Quantum free energy of scalar vibrations on the square lattice at T = 1/4

The infinite square lattice has a site at each integer (r₁,r₂). Bonds join sites that differ by (1,0) or (0,1). Each site has one displacement u, with mass 1. Bonds have energy ½κ(u − u′)², with κ = 1 on every bond. With ħ and Boltzmann's constant 1, bound W, the excess of the quantum over the classical free energy per mode.

Bounds are rounded outwards (lower ones down, upper ones up), and the gaps between them come from the printed numbers.

W is the mean of g = T ln(sinh y/y), y = 2√x, over the eigenvalues x = ω² of D, the matrix of force constants. As a sum of T ln(1 + x/ν²) over Matsubara frequencies ν, g(x) has derivatives of alternating sign. The largest absolute row sum of D is 8, so x ≤ 8.

Summing the squares in a row of Dᵏ gives the diagonal of D²ᵏ.
D²: 4² + 4×1² = 20; D⁴: 20² + 4×8² + 4×2² + 4×1² = 676; D⁶: 112² + 4×57² + 4×24² + 4×12² + 8×3² + 4×1² = 28496; D⁸: 676² + 4×400² + 4×216² + 4×112² + 8×48² + 4×16² + 4×6² + 8×4² + 4×1² = 1353508.

For k = 0, 1, …, the moments mₖ = ⟨xᵏ⟩ begin 1, 4, 20, 112, 676, 4304, 28496, 194240. The means of (8 − x)xᵏ begin 4, 12, 48, 220, 1104, 5936.

A Gauss, Radau or Lobatto rule replaces the spectrum by a few weighted nodes with the same moments up to order K, fixing none, one or both ends of x's range as nodes. The others are the roots of a polynomial that is orthogonal under the weight which vanishes at those ends. The rule integrates a Hermite interpolant of g, whose remainder has one sign, so rules with a node at 0 give lower bounds and the others upper bounds.
K = 1: Lobatto gives (1/2) g(0) + (1/2) g(8), so W ≥ 0.403.
   Gauss gives g(4), so W ≤ 0.481.
K = 2: Radau gives (1/5) g(0) + (4/5) g(5), so W ≥ 0.456.
   Radau gives (4/5) g(3) + (1/5) g(8) ≈ 0.306 + 0.162, so W ≤ 0.468.
K = 3: Lobatto gives (1/8) g(0) + (3/4) g(4) + (1/8) g(8) ≈ 0 + 0.3600 + 0.1010, so W ≥ 0.4610.
   Gauss, from the roots of x² − 8x + 12, gives (1/2) g(2) + (1/2) g(6) ≈ 0.136507 + 0.327094, so W ≤ 0.4637.
K = 4: Radau, from the roots of 3x² − 29x + 61, gives (5/61) g(0) + 0.584633 g((29 − √109)/6) + 0.3334 g((29 + √109)/6) ≈ 0 + 0.228848 + 0.233370, so W ≥ 0.46221.
   Radau, from the roots of 3x² − 19x + 21, gives 0.3334 g((19 − √109)/6) + 0.58463 g((19 + √109)/6) + (5/61) g(8) ≈ 0.06805 + 0.32863 + 0.06621, so W ≤ 0.46289.
K = 5: Lobatto, from the roots of 3x² − 24x + 41, gives (5/82) g(0) + 0.4390244 g((12 − √21)/3) + 0.439024 g((12 + √21)/3) + (5/82) g(8) ≈ 0 + 0.143129 + 0.270098 + 0.049250, so W ≥ 0.46247.
   Gauss, from the roots of x³ − 12x² + 39x − 28, gives (2/9) g(1) + (5/9) g(4) + (2/9) g(7) ≈ 0.03307 + 0.26670 + 0.16290, so W ≤ 0.46267.
K = 6: Radau, from the roots of 35x³ − 477x² + 1916x − 2139, gives (95/2139) g(0) + 0.2994851 g(1.860494) + 0.4848840 g(4.552314) + 0.1712176 g(7.215764) ≈ 0 + 0.0768931 + 0.2573427 + 0.1283269, so W ≥ 0.462562.
   Radau, from the roots of 35x³ − 363x² + 1004x − 581, gives 0.171218 g(0.784236) + 0.484884 g(3.44769) + 0.299485 g(6.13951) + (95/2139) g(8) ≈ 0.020418 + 0.207027 + 0.199299 + 0.035873, so W ≤ 0.462617.

Gaps are relative to the last row's midpoint, W ≈ 0.463, and K = 9 is skipped.
K | W ≥ | W ≤ | gap/W
6 | 0.462562 | 0.462617 | 0.012%
7 | 0.462583 | 0.462600 | 0.0037%
8 | 0.4625894 | 0.4625945 | 0.0011%
10 | 0.46259187 | 0.46259235 | 0.00010%
11 | 0.46259204 | 0.46259220 | 3.5×10⁻⁵%
These rules and 20 exact moments took 0.04 s. The Wigner–Kirkwood series begins 2/3 − 4/9 + 256/405 − 5408/4725 ≈ −0.2902, with growing terms from the second on. Over a range of T, K = 8 gives:
T | W ≥ | W ≤
1 | 0.160277 | 0.160278
1/2 | 0.291564 | 0.291565
1/4 | 0.462589 | 0.462595
1/8 | 0.62477 | 0.62498
1/16 | 0.74768 | 0.74867

The derivatives of √x and ln x alternate too, so the K = 11 rules put the zero-point energy per mode at 0.9566 ≤ ⟨ω⟩/2 ≤ 0.9585. For the classical free energy T⟨ln(ω/T)⟩ they give only the upper bound 0.4937, since the lower rule has a node at ω = 0.